Bounds on ⟨1/r₁₂⟩ and ⟨p₁·p₂⟩ in the lowest D state of charges −1, −1, +3 with masses 3, 2, ∞

Particles 1, 2 and 3 have charges −1, −1, +3 and masses 3, 2, ∞, and move in continuous space. With ħ = 1,
H = p₁²/6 + p₂²/4 − 3/r₁ − 3/r₂ + 1/r₁₂,
where r₁ and r₂ are measured from particle 3.
The D sector has L = 2 and even parity. Enclose ⟨1/r₁₂⟩ and ⟨p₁·p₂⟩ in the lowest D state of the exact problem.

Bounds and intervals are rounded outwards (lower ends down, upper ends up), but coefficients to the nearest. The percentage comes from the printed bounds.

Let E(h) be the sector's lowest level for H + hO. The exact state of H is a trial function for it, so E(h) ≤ E(0) + h⟨O⟩, and for h > 0
(E(h) − E(0))/h ≤ ⟨O⟩ ≤ (E(0) − E(−h))/h.
Both sides need lower bounds on E(±h), but only an upper bound on E(0), which Rayleigh–Ritz gives. The lower bounds are Temple's E ≥ ⟨H⟩ − σ²/(ρ − ⟨H⟩), with σ² the variance of Lehmann's optimal function. The number ρ bounds the second level of H ± hO from below. It comes from a comparison atom with a fixed centre, by Bazley's projection, which replaces 1/r₁₂ by the inverse of the matrix of r₁₂ on a few hydrogenic states. If each energy is enclosed to within δ, then for small h the interval's width is about |E″|h + 2δ/h, and the two errors balance at h = √(2δ/|E″|). There is no bound where no trial function gets below ρ at one of ±h.

O = 1/r₁₂ in the D state. The functions are
ψ = [w₂²P(Ω) + w₁w₂P(Ω − 2) + w₁²P(Ω − 4)] exp(−9r₁ − 1.7r₂) + [w₂²P(Ω − 1) + w₁w₂P(Ω − 2)] exp(−6.9r₁ − 6.9r₂),
where wⱼ = xⱼ + iyⱼ, and each P(n) is any polynomial of degree n in r₁, r₂, r₁₂ (absent for n < 0).
h | ⟨O⟩ at Ω = 2 (16 terms, 0.1 s) | ⟨O⟩ at Ω = 4 (76 terms, 2 s) | ⟨O⟩ at Ω = 5 (135 terms, 7 s)
0.1 | [0.417, 0.470] | [0.433, 0.456] | [0.433, 0.456]
0.03 | [0.39, 0.50] | [0.4404, 0.4485] | [0.4409, 0.4480]
0.01 | [0.29, 0.60] | [0.4414, 0.4475] | [0.4427, 0.4462]
0.003 | [−0.05, 0.93] | [0.437, 0.452] | [0.4423, 0.4467]
0.001 | [−1.1, 1.9] | [0.425, 0.464] | [0.438, 0.451]
0.0003 | [−4.5, 5.3] | [0.38, 0.51] | [0.426, 0.463]
At h = −0.01, H + hO = (1/6)p₁² + 0.25p₂² − 3/r₁ − 3/r₂ + 0.99/r₁₂. Without the repulsion its second level is 1s4d at −14.0625, and projecting on 9 states gives −13.7552, which rounds down to ρ = −13.756. The last column's entry at h = 0.01 comes from E(−0.01) ≥ −13.9490429, E(0) ≤ −13.9445816 and E(0.01) ≥ −13.9401538, and the others likewise from bounds that aren't shown. The Ritz functions themselves give ⟨O⟩ = 0.4455, 0.4445 and 0.4445, uncertified. Second differences of Ritz values give |E″| ≈ 0.22, so the balance predicts h ≈ 0.013 at Ω = 4 (δ = 1.9e-5) and h ≈ 0.0071 at Ω = 5 (δ = 5.5e-6), and is quoted only where it fits the table.

O = p₁·p₂ in the D state.
h | ⟨O⟩ at Ω = 2 (16 terms, 0.2 s) | ⟨O⟩ at Ω = 4 (76 terms, 2 s) | ⟨O⟩ at Ω = 5 (135 terms, 8 s)
0.03 | no bound | no bound | no bound
0.009 | no bound | no bound | no bound
0.003 | [−0.5, 1.9] | [−0.016, 0.026] | [−0.012, 0.013]
0.0009 | [−1.6, 2.2] | [−0.025, 0.028] | [−0.010, 0.009]
0.0003 | [−5, 6] | [−0.07, 0.07] | [−0.021, 0.020]
0.00009 | [−17, 17] | [−0.22, 0.22] | [−0.07, 0.07]
At h = −0.0009, |p₁·p₂| ≤ (p₁² + p₂²)/2 gives H + hO ≥ 0.16622p₁² + 0.24955p₂² − 3/r₁ − 3/r₂ + 1/r₁₂ (coefficients rounded). Without the repulsion its second level is 1s4d at −14.100, and projecting on 9 states gives −13.790, so ρ = −13.79. The last column's entry at h = 0.0009 comes from E(−0.0009) ≥ −13.9445896, E(0) ≤ −13.9445816 and E(0.0009) ≥ −13.9445905, and the others likewise from bounds that aren't shown. The Ritz functions themselves give ⟨O⟩ = −0.002, −0.001 and −0.001, uncertified. Second differences of Ritz values give |E″| ≈ 5.4, so the balance predicts h ≈ 0.0014 at Ω = 5 (δ = 5.5e-6), and is quoted only where it fits the table.

What follows, from the best two ends in each table.
0.4427 ≤ ⟨1/r₁₂⟩ ≤ 0.4462, a width of 0.79% of its midpoint. By Jensen's inequality ⟨r₁₂⟩ ≥ 2.24.
−0.010 ≤ ⟨p₁·p₂⟩ ≤ 0.009. Its sign isn't decided.